Raising a lower bound with dressed operators: 5 electrons in 5 orbitals of the vinoxy radical with its C2–O bond stretched to 2.70 Å

The vinoxy radical (C₂H₃O, SMILES [CH2]C=O, with its heavy atoms numbered from the left), with its C2–O bond stretched from 1.23 to 2.70 Å. Bond lengths in Å: C1–C2 1.41. We keep 5 electrons in 5 localized ROHF/6-31G orbitals of the doublet, and freeze the other 18. Filled in the mean field: 1 = σ(C2–O), 2 = π(C1–C2). Half filled: 3 = p(O). Empty: 4 = π*(C1–C2), 5 = σ*(C2–O).

Let a_p and b_p remove an up and a down electron from orbital p, and E_pq = a_p†a_q + b_p†b_q. Then H = Σ h_pq E_pq + ½ Σ (pq|rs) (E_pq E_rs − δ_qr E_ps) is defined by these rounded integrals, with h_pq = h_qp and (pq|rs) = (qp|rs) = (rs|pq). Any others are set to zero. That can drop small repulsion integrals, apart from their mean field, which we add to h. With that and the rounding, this H is only a model of the active space. Energies are in millihartree.
h11 = −1864, h22 = −1517, h33 = −1937, h44 = −1271, h55 = −1678, h15 = 108, h23 = −12, h24 = 138, h34 = −7
(11|11) = 490, (11|22) = 246, (11|33) = 528, (11|44) = 249, (11|55) = 430, (22|22) = 443, (22|33) = 165, (22|44) = 457, (22|55) = 353, (33|33) = 813, (33|44) = 165, (33|55) = 383, (44|44) = 492, (44|55) = 363, (55|55) = 505
(12|12) = 6, (13|13) = 25, (14|14) = 7, (15|15) = 182, (24|24) = 145, (25|25) = 13, (35|35) = 14, (45|45) = 15
(11|15) = −96, (11|23) = 4, (11|24) = −54, (11|34) = 5, (22|15) = 104, (22|23) = −5, (22|24) = −10, (22|34) = −3, (33|15) = −220, (33|23) = 8, (33|24) = −25, (33|34) = 11, (44|15) = 109, (44|23) = −5, (44|24) = 7, (44|34) = −3, (55|15) = 45, (55|24) = −97, (55|34) = 3
(12|14) = −6, (12|25) = 8, (12|45) = −9, (13|35) = −18, (14|25) = −8, (14|45) = 9, (15|23) = −4, (15|24) = −42, (15|34) = −4, (23|24) = −2, (24|34) = −3, (25|45) = −12

E₀ is the lowest energy of this finite-basis H for 5 electrons with total spin 1/2. ⟨H⟩ is linear in the moments γ_pq = ⟨E_pq⟩ and Γ(pq|rs) = ⟨E_pq E_rs⟩ − δ_qr γ_ps, the spin-free one- and two-electron reduced density matrices (RDMs). As H is real, we can take the state to be real, with γ_pq = γ_qp and Γ(pq|rs) = Γ(rs|pq) = Γ(qp|sr). Minimizing ⟨H⟩ over all values of the moments that meet a chosen set of necessary conditions is a semidefinite program, and gives a lower bound (the variational 2-RDM method, or bootstrap).

Our operators are the excitations E_pq, the triplet excitations M_pq = √6 b_p†a_q, the singlet pairs S_pq = b_q a_p + b_p a_q, the triplet pairs T_pq = √6 a_q a_p, the hole pairs S† and T†, and c_p = √2 a_p and c†. The square roots only clear fractions. Averaging a state over all directions of its spin leaves γ and Γ unchanged, so we always do so, for trial states too. Then γ and Γ determine the averages of our operators' products, through ⟨a_p†a_q⟩ = γ_pq/2, ⟨a_p†b_r†b_s a_q⟩ = [2Γ(pq|rs) + Γ(ps|rq)]/6 and ⟨a_p†a_r†a_s a_q⟩ = [Γ(pq|rs) − Γ(ps|rq)]/6, and the same with a and b exchanged.

The N-representability conditions that we impose are:
- Sum rules, two for the number of electrons and one for the total spin: Σ γ_pp = 5, Σ_r Γ(pq|rr) = 4γ_pq and Σ Γ(pq|qp) = −4.
- The square O†O has ⟨O†O⟩ ≥ 0 for every real combination O of the operators in a chosen basis, so that their moment matrix ⟨A†B⟩ is positive semidefinite. It has a block for each type of operator, and the constant 1 counts as type E. Complete blocks give the P (S, T), Q (S†, T†) and G (E, M) conditions.

For a cubic operator O, the three-body terms cancel in the anticommutator {O†, O} = O†O + OO†, which we take as its square. So ⟨{O†, O}⟩ ≥ 0 is one more condition on the same moments (Erdahl). Cubic operators in the basis get blocks of their own, with entries ⟨{A†, B}⟩. The blocks Ec and Ma hold the products E_pq c_r (spin 1/2) and M_pq a_r (spin 3/2), and if complete they give the T2 condition. Sc and Ta hold S_pq c_r (spin 1/2) and T_pq a_r (spin 3/2), and give T1. Not all are independent, as S_pq c_r + S_qr c_p + S_rp c_q = 0.

This H is small enough to diagonalize, so we do that first. To make a trial state, we take the main kets of the exact lowest state, and optimize and round their amplitudes. This trial state, which we don't normalize, gives an upper bound. In its kets, pq creates the singlet pair a_p†b_q† + a_q†b_p†, pp creates a_p†b_p†, and a lone p creates a_p†.
ψ = 100|11 22 3⟩ − 37|22 55 3⟩ − 24|11 44 3⟩ − 21|22 35 1⟩ + 9|44 55 3⟩ − 6|12 45 3⟩ + 5|35 44 1⟩ + 3|11 24 3⟩ − 3|24 55 3⟩ − 2|13 45 2⟩ + 2|15 22 3⟩ − |11 23 4⟩ − |15 34 2⟩
Its energy is U ≈ −5547.099, and its correlation energy, counted from its first ket, is 114. The orbitals hold 1.69, 1.88, 1.00, 0.12 and 0.31 electrons. By the gap we mean U minus the lower bound, and by a gain or loss a rise or fall of the lower bound. We also use E₀ to judge our progress and decide when to stop.

We start with every linear and quadratic operator in the basis. The bound is then −5561.51.

The solver's cost grows with the size of the moment matrix, so here we add dressed operators: fixed combinations of up to 8 terms, each of which takes only one row. To find candidates, we take the matrix that each cubic block would have if it were complete, as 1 − θ times its value at the minimizer plus θ times its value in ψ. We search it for small submatrices with a negative eigenvalue, and round the lowest eigenvectors of the most promising. There are three ways to use each: imposing only its own square, adding it to the basis as one operator, so that it can mix with the others in its block, and adding each of its terms separately. Each way includes the one before. At each step we try each candidate as one operator, and keep the one that gains most. Afterwards we compare the three ways for the winner and a random sample of the others. Choices are made before rounding, and ties or very near ties are broken arbitrarily. Gains, losses and computed bounds follow from the rounded gaps, so a very small gain or loss shows as zero. Moments, matrix entries, weights and other diagnostics are each rounded from unrounded values, so they can disagree in the last digits, or show as zero when small. Numbers are computed in floating point unless they are called proved. Proved bounds are rounded outwards, and the windows between them come from the printed numbers, as do percentages. By the minimizer we mean the optimal moments, taken near their analytic centre if they aren't unique.

The dual solution is a certificate: it writes ⟨H⟩ as the bound plus nonnegative terms, such as weighted squares. A term's slack is its value in ψ, so the slacks add up to the gap and show where the bound, or ψ, falls short. In a tight certificate, an operator's square can therefore have a large weight only if the operator nearly annihilates ψ. A certificate's split into squares isn't unique, so squares that we quote in different places can come from different splits. If a square averages to −v at the minimizer, forcing it up to zero should raise the bound by about kv²/2, where k is its stiffness. A new operator often gains more than that, since it allows other squares too. One extra solve gives the stiffness of every square: 1/k = gᵀ(∇²Φ)⁻¹g, where g is the gradient of that average with respect to the independent moments, and Φ = −μ Σ log det is the interior-point solver's barrier, summed over the blocks and scalar inequalities, at the central path's point with μ = gap/200.

Step 1. The gap is 14.41. We try 11 candidates, and show 6.
The off-diagonal moments that lower the minimizer's energy most, relative to ψ, are Γ(15|22) = 0.18 (0.24 in ψ; coefficient 208 in ⟨H⟩, counting every term with this moment), Γ(15|15) = −0.67 (−0.60 in ψ; coefficient 182 in ⟨H⟩) and γ15 = 0.08 (0.13 in ψ; coefficient 216 in ⟨H⟩).
The minimizer has Γ(35|53) = −0.14 (−0.04 in ψ; coefficient 14 in ⟨H⟩) and Γ(33|55) = 0.42 (0.31 in ψ). For A = E35c1, B = E31c5, C = E35c5 and D = E31c1,
⟨{A†, A}⟩ = 2γ33 − Γ(11|33) + Γ(11|55) + 2Γ(35|53) = 0.20
⟨{A†, B}⟩ = −γ33 − Γ(13|31) + Γ(15|51) − Γ(35|53) = −0.07, ⟨{B†, B}⟩ = 2γ33 + Γ(11|55) + 2Γ(13|31) − Γ(33|55) = 0.03
⟨{A†, C}⟩ = −Γ(13|35) − Γ(15|33) + Γ(15|55) = −0.46, ⟨{B†, C}⟩ = Γ(13|35) + Γ(15|55) = 0.25, ⟨{C†, C}⟩ = γ33 − Γ(33|55) + Γ(55|55) = 0.88
⟨{A†, D}⟩ = Γ(11|15) + Γ(13|35) = 0.47, ⟨{B†, D}⟩ = Γ(11|15) − Γ(13|35) − Γ(15|33) = −0.25, ⟨{C†, D}⟩ = Γ(15|15) = −0.67, ⟨{D†, D}⟩ = γ33 + Γ(11|11) − Γ(11|33) = 1.03
So O = A − 0.9B + 0.5C − 0.3D has ⟨{O†, O}⟩ = −0.24, against 0.019 in ψ.
θ | O | ⟨{O†, O}⟩ | in ψ | k | kv²/2 | gain from its square | as one operator | as separate terms
0.7 | E22c5 + 0.9 E44c5 − 0.8 E11c5 − 0.7 E33c5 + 0.5 E51c1 − 0.1 E31c3 − 0.1 E33c1 | −0.30 | 0.054 | 47 | 2.1 | 1.70 | 1.70 | 2.04
0 | E35c1 − 0.9 E31c5 + 0.5 E35c5 − 0.3 E31c1 | −0.24 | 0.019 | 18 | 0.52 | 0.52 | 0.52 | 0.78
0 | M12a4 + 0.4 M41a4 + 0.1 M13a4 − 0.1 M42a5 | −0.14 | 0.032 | 100 | 1.0 | 0.78 | 0.78 | 0.96
0.7 | M12a4 + 0.4 M41a4 − 0.1 M42a5 | −0.13 | 0.007 | 100 | 0.85 | 0.68 | 0.68 | 0.75
0 | T24a5 + 0.2 T13a4 + 0.1 T34a5 | −0.082 | 0.026 | 130 | 0.44 | 0.45 | 0.45 | 0.52
0.7 | T24a5 − 0.1 T12a4 | −0.064 | 0.0008 | 170 | 0.35 | 0.39 | 0.39 | 0.39
We keep E22c5 + 0.9 E44c5 − 0.8 E11c5 − 0.7 E33c5 + 0.5 E51c1 − 0.1 E31c3 − 0.1 E33c1. To see why E11c5 and E22c5 go together, note that (E11c5)†|11 22 3⟩ = (E22c5)†|11 22 3⟩. So this ket of ψ is annihilated by the adjoint of E11c5 − E22c5. Its square averages to 1.3 in ψ, against 6.6 for E11c5 alone.

Step 2. The gap is 12.71. We try 18 candidates, and show 6.
Slack in each block or other part of the certificate, leaving out any that rounds to zero: E 5.9, M 2.5, S 1.1, S† 2.1, T 0.6, Ec 0.5.
Terms with most slack, taking at most one from each block: the square of E22 + 0.99 E44 + 0.72 E55 − 2.97 + … with weight 287 has 3.5; the square of M15 + 0.45 M11 − 0.39 M55 − 0.26 M51 + … with weight 17 has 2.1; the square of S13† − 0.29 S35† + 0.29 S25† − 0.05 S14† + … with weight 29 has 1.9.
The minimizer has Γ(35|53) = −0.13 (−0.04 in ψ; coefficient 14 in ⟨H⟩). For A = E35c1, B = E31c5, C = E35c5 and D = E31c1,
⟨{A†, A}⟩ = 2γ33 − Γ(11|33) + Γ(11|55) + 2Γ(35|53) = 0.18
⟨{A†, B}⟩ = −γ33 − Γ(13|31) + Γ(15|51) − Γ(35|53) = −0.02, ⟨{B†, B}⟩ = 2γ33 + Γ(11|55) + 2Γ(13|31) − Γ(33|55) = 0.01
⟨{A†, C}⟩ = −Γ(13|35) − Γ(15|33) + Γ(15|55) = −0.50, ⟨{B†, C}⟩ = Γ(13|35) + Γ(15|55) = 0.20, ⟨{C†, C}⟩ = γ33 − Γ(33|55) + Γ(55|55) = 0.90
⟨{A†, D}⟩ = Γ(11|15) + Γ(13|35) = 0.48, ⟨{B†, D}⟩ = Γ(11|15) − Γ(13|35) − Γ(15|33) = −0.22, ⟨{C†, D}⟩ = Γ(15|15) = −0.62, ⟨{D†, D}⟩ = γ33 + Γ(11|11) − Γ(11|33) = 0.97
So O = A − 0.8B + 0.4C − 0.3D has ⟨{O†, O}⟩ = −0.32, against 0.028 in ψ.
θ | O | ⟨{O†, O}⟩ | in ψ | k | kv²/2 | gain from its square | as one operator | as separate terms
0 | E35c1 − 0.7 E31c5 + 0.4 E35c5 + 0.3 E25c1 − 0.3 E31c1 + 0.1 E54c5 | −0.34 | 0.033 | 18 | 1.0 | 0.73 | 0.73 | 1.26
0 | E35c1 − 0.8 E31c5 + 0.4 E35c5 − 0.3 E31c1 | −0.32 | 0.028 | 16 | 0.82 | 0.67 | 0.67 | 1.00
0 | M11a5 − 0.3 M21a2 + 0.2 M21a4 + 0.2 M31a3 − 0.1 M33a5 | −0.16 | 0.075 | 53 | 0.68 | 0.71 | 0.71 | 0.81
0 | S35c1 − 0.8 S13c5 + 0.3 S11c3 | −0.25 | 0.12 | 14 | 0.44 | 0.40 | 0.40 | 0.58
0.7 | S35c1 − 0.7 S13c5 + 0.2 S11c3 − 0.2 S55c3 | −0.31 | 0.006 | 28 | 1.3 | 0.85 | 0.85 | 1.12
0.7 | T24a5 − 0.2 T12a4 + 0.08 T13a4 + 0.06 T34a5 | −0.022 | 0.0079 | 160 | 0.04 | 0.03 | 0.03 | 0.11
We keep S35c1 − 0.7 S13c5 + 0.2 S11c3 − 0.2 S55c3. Note that S35c1|22 35 1⟩ = S11c3|11 22 3⟩ and S35c1|15 22 3⟩ = −0.5 S11c3|11 22 3⟩. In ψ, |22 35 1⟩, |15 22 3⟩ and |11 22 3⟩ have amplitudes −21, 2 and 100, so they cancel in S35c1 + 0.22 S11c3. Its square averages to 0.066 in ψ, against 0.32 for S35c1 alone.

Step 3. The gap is 11.86. We try 14 candidates, and show 6.
The minimizer has γ23 = 0.12 (0.00 in ψ; coefficient −24 in ⟨H⟩) and Γ(22|55) = 0.53 (0.57 in ψ). For A = S25c4 and B = S35c4,
⟨{A†, A}⟩ = 4 − 2γ22 − 2γ44 − 2γ55 + Γ(22|44) + 2Γ(22|55) + 2Γ(25|52) + Γ(44|55) = −0.04
⟨{A†, B}⟩ = −2γ23 + Γ(23|44) + 2Γ(23|55) + 2Γ(25|53) = −0.36, ⟨{B†, B}⟩ = 4 − 2γ33 − 2γ44 − 2γ55 + Γ(33|44) + 2Γ(33|55) + 2Γ(35|53) + Γ(44|55) = 1.95
So O = A + 0.2B has ⟨{O†, O}⟩ = −0.11, against 0.084 in ψ.
θ | O | ⟨{O†, O}⟩ | in ψ | k | kv²/2 | gain from its square | as one operator | as separate terms
0 | E32c4 − 0.7 E34c2 − 0.2 E15c4 | −0.18 | 0.16 | 11 | 0.18 | 0.17 | 0.17 | 0.22
0.7 | M53a5 − 0.7 M11a3 + 0.4 M43a4 + 0.1 M13a5 − 0.1 M51a3 | −0.24 | 0.026 | 44 | 1.3 | 1.05 | 1.05 | 1.07
0 | S33c1 − 0.3 S23c1 + 0.3 S23c5 + 0.2 S33c5 − 0.1 S25c3 | −0.22 | 0.19 | 11 | 0.27 | 0.27 | 0.27 | 0.52
0.7 | S34c2 − 0.9 S23c4 | −0.24 | 0.041 | 8.2 | 0.24 | 0.15 | 0.20 | 0.33
0 | S25c4 + 0.3 S13c4 | −0.10 | 0.042 | 150 | 0.75 | 0.50 | 0.50 | 0.51
0 | S25c4 + 0.2 S35c4 | −0.11 | 0.084 | 93 | 0.56 | 0.39 | 0.39 | 0.48
We keep M53a5 − 0.7 M11a3 + 0.4 M43a4 + 0.1 M13a5 − 0.1 M51a3. Note that M11a3|22 35 1⟩ = M51a3|11 22 3⟩ and M11a3|15 22 3⟩ = −M51a3|11 22 3⟩. In ψ, |22 35 1⟩, |15 22 3⟩ and |11 22 3⟩ have amplitudes −21, 2 and 100, so they cancel in M11a3 + 0.23 M51a3. Its square averages to 0.080 in ψ, against 0.29 for M11a3 alone.

Step 4. The gap is 10.81. We try 19 candidates, and show 5.
The minimizer has Γ(22|24) = 0.059 (0.086 in ψ; coefficient −20 in ⟨H⟩) and Γ(12|45) = 0.14 (0.09 in ψ; coefficient −18 in ⟨H⟩). For A = M42a4, B = M22a4 and C = M51a4,
⟨{A†, A}⟩ = 3γ44 − Γ(22|44) − 2Γ(24|42) − 3Γ(44|44) = 0.031
⟨{A†, B}⟩ = 3γ24 − 3Γ(22|24) − 3Γ(24|44) = 0.041, ⟨{B†, B}⟩ = 3γ22 − 3Γ(22|22) − Γ(22|44) − 2Γ(24|42) = 0.12
⟨{A†, C}⟩ = −2Γ(12|45) − Γ(15|42) = −0.23, ⟨{B†, C}⟩ = −2Γ(12|25) − Γ(15|22) = 0.08, ⟨{C†, C}⟩ = 3γ55 + Γ(11|44) − 2Γ(11|55) − Γ(14|41) − Γ(15|51) − 2Γ(44|55) − Γ(45|54) = 0.93
So O = A − 0.4B + 0.3C has ⟨{O†, O}⟩ = −0.056, against 0.029 in ψ.
θ | O | ⟨{O†, O}⟩ | in ψ | k | kv²/2 | gain from its square | as one operator | as separate terms
0 | E14c2 − 0.2 E54c3 + 0.1 E14c3 | −0.064 | 0.039 | 88 | 0.18 | 0.09 | 0.09 | 0.10
0.7 | E14c2 − 0.6 E52c4 − 0.3 E12c4 + 0.2 E54c4 − 0.1 E12c2 − 0.06 E52c2 + 0.05 E14c3 | −0.10 | 0.009 | 56 | 0.28 | 0.18 | 0.32 | 0.84
0 | M42a4 − 0.4 M22a4 + 0.3 M51a4 | −0.056 | 0.029 | 200 | 0.31 | 0.31 | 0.40 | 0.57
0 | T24a5 + 0.4 T13a4 + 0.2 T34a5 | −0.071 | 0.10 | 47 | 0.12 | 0.15 | 0.15 | 0.17
0.7 | T24a5 + 0.13 T13a4 + 0.06 T34a5 − 0.04 T23a5 | −0.024 | 0.010 | 110 | 0.03 | 0.02 | 0.02 | 0.19
We keep M42a4 − 0.4 M22a4 + 0.3 M51a4. Note that (M42a4)†|12 45 3⟩ = −(M51a4)†|22 55 3⟩. These kets have amplitudes −6 and −37 in ψ, so they cancel in the adjoint of M42a4 + 0.16 M51a4. Its square averages to 0.0047 in ψ, against 0.025 for M42a4 alone.

Step 5. The gap is 10.41. We try 18 candidates, and show 4.
θ | O | ⟨{O†, O}⟩ | in ψ | k | kv²/2 | gain from its square | as one operator | as separate terms
0 | M22a3 + 0.8 M53a5 − 0.6 M52a5 − 0.4 M11a2 + 0.2 M12a5 + 0.2 M32a3 | −0.27 | 0.25 | 5.6 | 0.20 | 0.14 | 0.32 | 0.67
0.7 | M43a4 + 0.7 M11a3 − 0.11 M13a5 + 0.1 M51a3 + 0.08 M42a3 | −0.13 | 0.041 | 10 | 0.08 | 0.05 | 0.10 | 0.18
0 | S33c1 + 0.4 S23c5 − 0.3 S13c4 − 0.3 S23c1 + 0.2 S35c4 | −0.26 | 0.20 | 13 | 0.44 | 0.44 | 0.44 | 0.70
0.7 | S25c4 − 0.7 S45c2 + 0.5 S12c4 − 0.4 S14c2 − 0.2 S22c5 + 0.1 S35c4 + 0.1 S44c1 | −0.29 | 0.033 | 19 | 0.80 | 0.42 | 0.42 | 0.73
We keep S33c1 + 0.4 S23c5 − 0.3 S13c4 − 0.3 S23c1 + 0.2 S35c4.

Step 6. The gap is 9.97. We try 13 candidates, and show 4.
The minimizer has Γ(25|53) = −0.09 (0.00 in ψ; coefficient 0 in ⟨H⟩) and γ22 = 1.83 (1.88 in ψ). For A = M22a3, B = M53a5 and C = M52a5,
⟨{A†, A}⟩ = 3γ22 − 3Γ(22|22) − Γ(22|33) − 2Γ(23|32) = 0.00
⟨{A†, B}⟩ = Γ(22|55) + 2Γ(25|52) = −0.08, ⟨{B†, B}⟩ = 3γ55 − Γ(33|55) − 2Γ(35|53) − 3Γ(55|55) = 0.01
⟨{A†, C}⟩ = −Γ(23|55) − 2Γ(25|53) = 0.10, ⟨{B†, C}⟩ = −Γ(23|55) − 2Γ(25|53) = 0.10, ⟨{C†, C}⟩ = 3γ55 − Γ(22|55) − 2Γ(25|52) − 3Γ(55|55) = 0.39
So O = A + 0.9B − 0.4C has ⟨{O†, O}⟩ = −0.23, against 0.089 in ψ.
θ | O | ⟨{O†, O}⟩ | in ψ | k | kv²/2 | gain from its square | as one operator | as separate terms
0.7 | E14c2 − 0.7 E52c4 − 0.6 E12c4 + 0.2 E54c4 − 0.1 E12c2 − 0.1 E52c2 | −0.17 | 0.007 | 23 | 0.33 | 0.24 | 0.28 | 0.61
0 | M22a3 + 0.9 M53a5 − 0.4 M52a5 | −0.23 | 0.089 | 6.2 | 0.16 | 0.10 | 0.16 | 0.34
0 | S25c4 − 0.5 S14c2 | −0.086 | 0.013 | 70 | 0.26 | 0.16 | 0.25 | 0.25
0.7 | T23a4 − 0.3 T13a5 | −0.063 | 0.0087 | 65 | 0.13 | 0.07 | 0.07 | 0.17
We keep E14c2 − 0.7 E52c4 − 0.6 E12c4 + 0.2 E54c4 − 0.1 E12c2 − 0.1 E52c2. Note that E12c4|12 45 3⟩ = 2 E52c2|11 22 3⟩ and E12c4|13 45 2⟩ = −E52c2|11 22 3⟩. In ψ, |12 45 3⟩, |13 45 2⟩ and |11 22 3⟩ have amplitudes −6, −2 and 100, so they cancel in E12c4 + 0.1 E52c2. Its square averages to 0.020 in ψ, against 0.037 for E12c4 alone.

Step 7. The gap is 9.69. We try 16 candidates, and show 5.
The minimizer has Γ(22|55) = 0.53 (0.57 in ψ) and γ55 = 0.35 (0.31 in ψ). For A = S25c4 and B = S35c4,
⟨{A†, A}⟩ = 4 − 2γ22 − 2γ44 − 2γ55 + Γ(22|44) + 2Γ(22|55) + 2Γ(25|52) + Γ(44|55) = −0.043
⟨{A†, B}⟩ = −2γ23 + Γ(23|44) + 2Γ(23|55) + 2Γ(25|53) = −0.22, ⟨{B†, B}⟩ = 4 − 2γ33 − 2γ44 − 2γ55 + Γ(33|44) + 2Γ(33|55) + 2Γ(35|53) + Γ(44|55) = 1.92
So O = A + 0.1B has ⟨{O†, O}⟩ = −0.068, against 0.028 in ψ.
θ | O | ⟨{O†, O}⟩ | in ψ | k | kv²/2 | gain from its square | as one operator | as separate terms
0 | E52c4 − 0.5 E54c2 + 0.3 E12c2 + 0.2 E53c4 + 0.1 E13c4 + 0.1 E25c4 | −0.13 | 0.11 | 29 | 0.25 | 0.18 | 0.25 | 0.45
0 | E52c4 + 0.3 E53c4 | −0.061 | 0.065 | 63 | 0.12 | 0.09 | 0.23 | 0.26
0.7 | E35c1 + 0.7 E33c2 − 0.39 E55c2 − 0.37 E11c2 + 0.35 E35c5 − 0.3 E31c1 | −0.070 | 0.0085 | 9.4 | 0.02 | 0.01 | 0.01 | 0.02
0 | M53a5 + 0.9 M22a3 + 0.7 M31a5 − 0.5 M52a5 + 0.1 M32a3 | −0.27 | 0.17 | 3.7 | 0.13 | 0.06 | 0.10 | 0.24
0 | S25c4 + 0.1 S35c4 | −0.068 | 0.028 | 85 | 0.20 | 0.15 | 0.15 | 0.16
We keep E52c4 − 0.5 E54c2 + 0.3 E12c2 + 0.2 E53c4 + 0.1 E13c4 + 0.1 E25c4. Since E54c2 takes an electron from the nearly empty π*(C1–C2), and its adjoint puts an electron into the nearly full π(C1–C2), both nearly annihilate ψ, and its square averages to only 0.039 there.

Step 8. The gap is 9.44. We try 14 candidates, and show 5.
Terms with most slack: the square of E44 + 0.99 E22 + 0.73 E15 − 2.91 + … with weight 300 has 3.6; the square of S13† − 0.36 S35† + 0.16 S12† + 0.14 S25† + … with weight 14 has 0.9.
The minimizer has γ33 = 1.030 (1.000 in ψ) and γ15 = 0.094 (0.125 in ψ; coefficient 216 in ⟨H⟩). For A = S33c1, B = S33c5 and C = S23c5,
⟨{A†, A}⟩ = 8 − 4γ11 − 8γ33 + 4Γ(11|33) + 4Γ(33|33) = 0.019
⟨{A†, B}⟩ = −4γ15 + 4Γ(15|33) = 0.08, ⟨{B†, B}⟩ = 8 − 8γ33 − 4γ55 + 4Γ(33|33) + 4Γ(33|55) = 0.22
⟨{A†, C}⟩ = 2Γ(15|32) = −0.13, ⟨{B†, C}⟩ = −4γ23 + 4Γ(23|33) + 2Γ(23|55) = 0.11, ⟨{C†, C}⟩ = 4 − 2γ22 − 2γ33 − 2γ55 + 2Γ(22|33) + Γ(22|55) + 2Γ(23|32) + Γ(33|55) = 0.46
So O = A − 0.4B + 0.3C has ⟨{O†, O}⟩ = −0.073, against 0.035 in ψ.
θ | O | ⟨{O†, O}⟩ | in ψ | k | kv²/2 | gain from its square | as one operator | as separate terms
0 | E14c2 − 0.5 E54c2 − 0.4 E54c3 + 0.2 E12c3 − 0.1 E13c4 + 0.1 E45c4 | −0.089 | 0.043 | 40 | 0.16 | 0.11 | 0.20 | 0.40
0.7 | M42a4 − 0.2 M22a4 + 0.2 M32a4 + 0.2 M51a4 + 0.1 M11a4 − 0.1 M52a5 − 0.1 M54a5 + 0.03 M33a4 | −0.041 | 0.0051 | 670 | 0.56 | 0.46 | 0.57 | 0.72
0.7 | S34c2 − 0.4 S24c3 | −0.11 | 0.023 | 9.0 | 0.05 | 0.03 | 0.05 | 0.10
0 | S33c1 − 0.4 S33c5 + 0.3 S23c5 | −0.073 | 0.035 | 57 | 0.15 | 0.09 | 0.28 | 0.37
0 | T13a5 − 0.5 T23a4 | −0.025 | 0.018 | 320 | 0.10 | 0.10 | 0.10 | 0.11
We keep M42a4 − 0.2 M22a4 + 0.2 M32a4 + 0.2 M51a4 + 0.1 M11a4 − 0.1 M52a5 − 0.1 M54a5 + 0.03 M33a4. Since M32a4 takes an electron from the nearly empty π*(C1–C2), and its adjoint puts an electron into the nearly full π(C1–C2), both nearly annihilate ψ, and its square averages to only 0.0073 there.

Step 9. The gap is 8.87. We try 18 candidates, and show 6.
Slack by part: E 4.7, M 0.5, S 1.1, S† 1.0, T 0.1, Ec 0.5, Ma 0.4, Sc 0.6.
The minimizer has γ33 = 1.027 (1.000 in ψ) and Γ(15|32) = −0.07 (0.00 in ψ; coefficient −8 in ⟨H⟩). For A = S33c1, B = S23c5 and C = S33c5,
⟨{A†, A}⟩ = 8 − 4γ11 − 8γ33 + 4Γ(11|33) + 4Γ(33|33) = 0.00
⟨{A†, B}⟩ = 2Γ(15|32) = −0.15, ⟨{B†, B}⟩ = 4 − 2γ22 − 2γ33 − 2γ55 + 2Γ(22|33) + Γ(22|55) + 2Γ(23|32) + Γ(33|55) = 0.47
⟨{A†, C}⟩ = −4γ15 + 4Γ(15|33) = 0.07, ⟨{B†, C}⟩ = −4γ23 + 4Γ(23|33) + 2Γ(23|55) = 0.13, ⟨{C†, C}⟩ = 8 − 8γ33 − 4γ55 + 4Γ(33|33) + 4Γ(33|55) = 0.22
So O = A + 0.4B − 0.4C has ⟨{O†, O}⟩ = −0.11, against 0.063 in ψ.
θ | O | ⟨{O†, O}⟩ | in ψ | k | kv²/2 | gain from its square | as one operator | as separate terms
0 | E31c5 − 0.8 E21c5 | −0.12 | 0.13 | 7.6 | 0.05 | 0.05 | 0.05 | 0.05
0.7 | E31c5 − 0.3 E21c5 + 0.14 E31c1 − 0.1 E35c5 | −0.10 | 0.015 | 34 | 0.17 | 0.12 | 0.12 | 0.16
0 | M22a3 − 0.8 M11a2 + 0.5 M21a5 + 0.5 M31a5 + 0.4 M12a5 − 0.4 M52a5 − 0.3 M11a3 + 0.1 M32a3 | −0.28 | 0.23 | 3.2 | 0.13 | 0.08 | 0.10 | 0.28
0.7 | M12a4 − 0.5 M52a4 − 0.3 M44a5 + 0.2 M22a5 + 0.2 M41a4 + 0.1 M32a5 − 0.1 M53a4 | −0.067 | 0.014 | 30 | 0.07 | 0.07 | 0.07 | 0.10
0 | S13c5 − 0.8 S15c3 − 0.6 S12c5 − 0.6 S33c4 + 0.5 S33c2 + 0.4 S25c1 | −0.52 | 0.088 | 2.0 | 0.27 | 0.17 | 0.18 | 0.36
0 | S33c1 + 0.4 S23c5 − 0.4 S33c5 | −0.11 | 0.063 | 34 | 0.21 | 0.13 | 0.30 | 0.43
We keep S33c1 + 0.4 S23c5 − 0.4 S33c5.

Step 10. The gap is 8.57. We try 18 candidates, and show 6.
The minimizer has γ22 = 1.83 (1.88 in ψ) and Γ(23|32) = −0.85 (−0.94 in ψ; coefficient 0 in ⟨H⟩). For A = M22a3, B = M21a5 and C = M32a3,
⟨{A†, A}⟩ = 3γ22 − 3Γ(22|22) − Γ(22|33) − 2Γ(23|32) = −0.01
⟨{A†, B}⟩ = Γ(12|53) − Γ(13|52) = −0.09, ⟨{B†, B}⟩ = 3γ22 − 2Γ(11|22) + Γ(11|55) − Γ(12|21) − Γ(15|51) − 2Γ(22|55) − Γ(25|52) = 0.11
⟨{A†, C}⟩ = 3γ23 − 3Γ(22|23) − 3Γ(23|33) = −0.26, ⟨{B†, C}⟩ = 0, ⟨{C†, C}⟩ = 3γ33 − Γ(22|33) − 2Γ(23|32) − 3Γ(33|33) = 2.73
So O = A + 0.5B + 0.1C has ⟨{O†, O}⟩ = −0.10, against 0.084 in ψ.
θ | O | ⟨{O†, O}⟩ | in ψ | k | kv²/2 | gain from its square | as one operator | as separate terms
0 | M22a3 + 0.5 M21a5 + 0.1 M32a3 | −0.10 | 0.084 | 8.5 | 0.04 | 0.02 | 0.06 | 0.13
0.7 | M31a5 + 0.6 M22a3 + 0.5 M53a5 − 0.4 M32a4 − 0.3 M52a5 − 0.2 M11a2 − 0.2 M22a4 − 0.04 M51a2 | −0.18 | 0.051 | 11 | 0.18 | 0.08 | 0.15 | 0.41
0.7 | M31a5 + 0.6 M22a3 + 0.6 M53a5 − 0.4 M32a4 − 0.3 M22a4 − 0.3 M52a5 | −0.17 | 0.054 | 13 | 0.19 | 0.08 | 0.18 | 0.36
0 | S34c2 − 0.6 S24c3 − 0.4 S15c2 + 0.4 S45c1 + 0.1 S11c2 | −0.29 | 0.049 | 4.4 | 0.19 | 0.10 | 0.10 | 0.13
0.7 | S34c2 − 0.6 S24c3 | −0.18 | 0.031 | 6.2 | 0.10 | 0.06 | 0.08 | 0.10
0.7 | T23a4 − 0.4 T13a5 − 0.2 T14a5 | −0.073 | 0.014 | 44 | 0.12 | 0.05 | 0.05 | 0.15
We keep M31a5 + 0.6 M22a3 + 0.6 M53a5 − 0.4 M32a4 − 0.3 M22a4 − 0.3 M52a5.

With 10 dressed operators, the bound is −5555.49 and the gap is 8.39. We stop here to keep the program small. The operators' squares alone would leave a gap of 9.10, and their separate terms (42 operators) would leave 7.07.
For comparison, a greedy search with up to 10 plain operators, which also adds many operators at once and prunes them, picks these, with the gap after each: S33c1 → 13.35; M33a5, M42a5 and M51a5 → 12.45; S12c3 → 11.97; S11c3, S13c5, S35c1 and S55c3 → 10.86; S23c5 → 10.47.

Completing every cubic block would leave a gap of 3.51.

The sum-of-squares certificate for the conditions that we chose, rounded to rational numbers and verified in exact arithmetic, proves E₀ ≥ −5555.49. These are some of its main squares:
weight | operator | slack
325 | E44 + 0.97 E22 + 0.69 E15 − 2.77 + … | 3.3
146 | E24 − 0.31 E55 + 0.26 E42 + 0.41 + … | 0.9
53 | S44 + 0.25 S24 + 0.24 S22 + 0.08 S15 + … | 0.1
24 | S55 + 0.78 S15 + 0.29 S11 + 0.08 S33 + … | 0.2
19 | E55 + 0.96 E11 + 0.17 E15 − 1.97 + … | 0.05
10 | S11† − 0.73 S15† + 0.3 S55† − 0.09 S24† + … | 0.02

With the trial state, we have proved −5555.49 ≤ E₀ ≤ −5547.09, a window of 8.40, or 7.4% of ψ's correlation energy. Our earlier diagonalization gave E₀ ≈ −5547.44, so the lower bound is off by 8.05 and the upper by 0.35.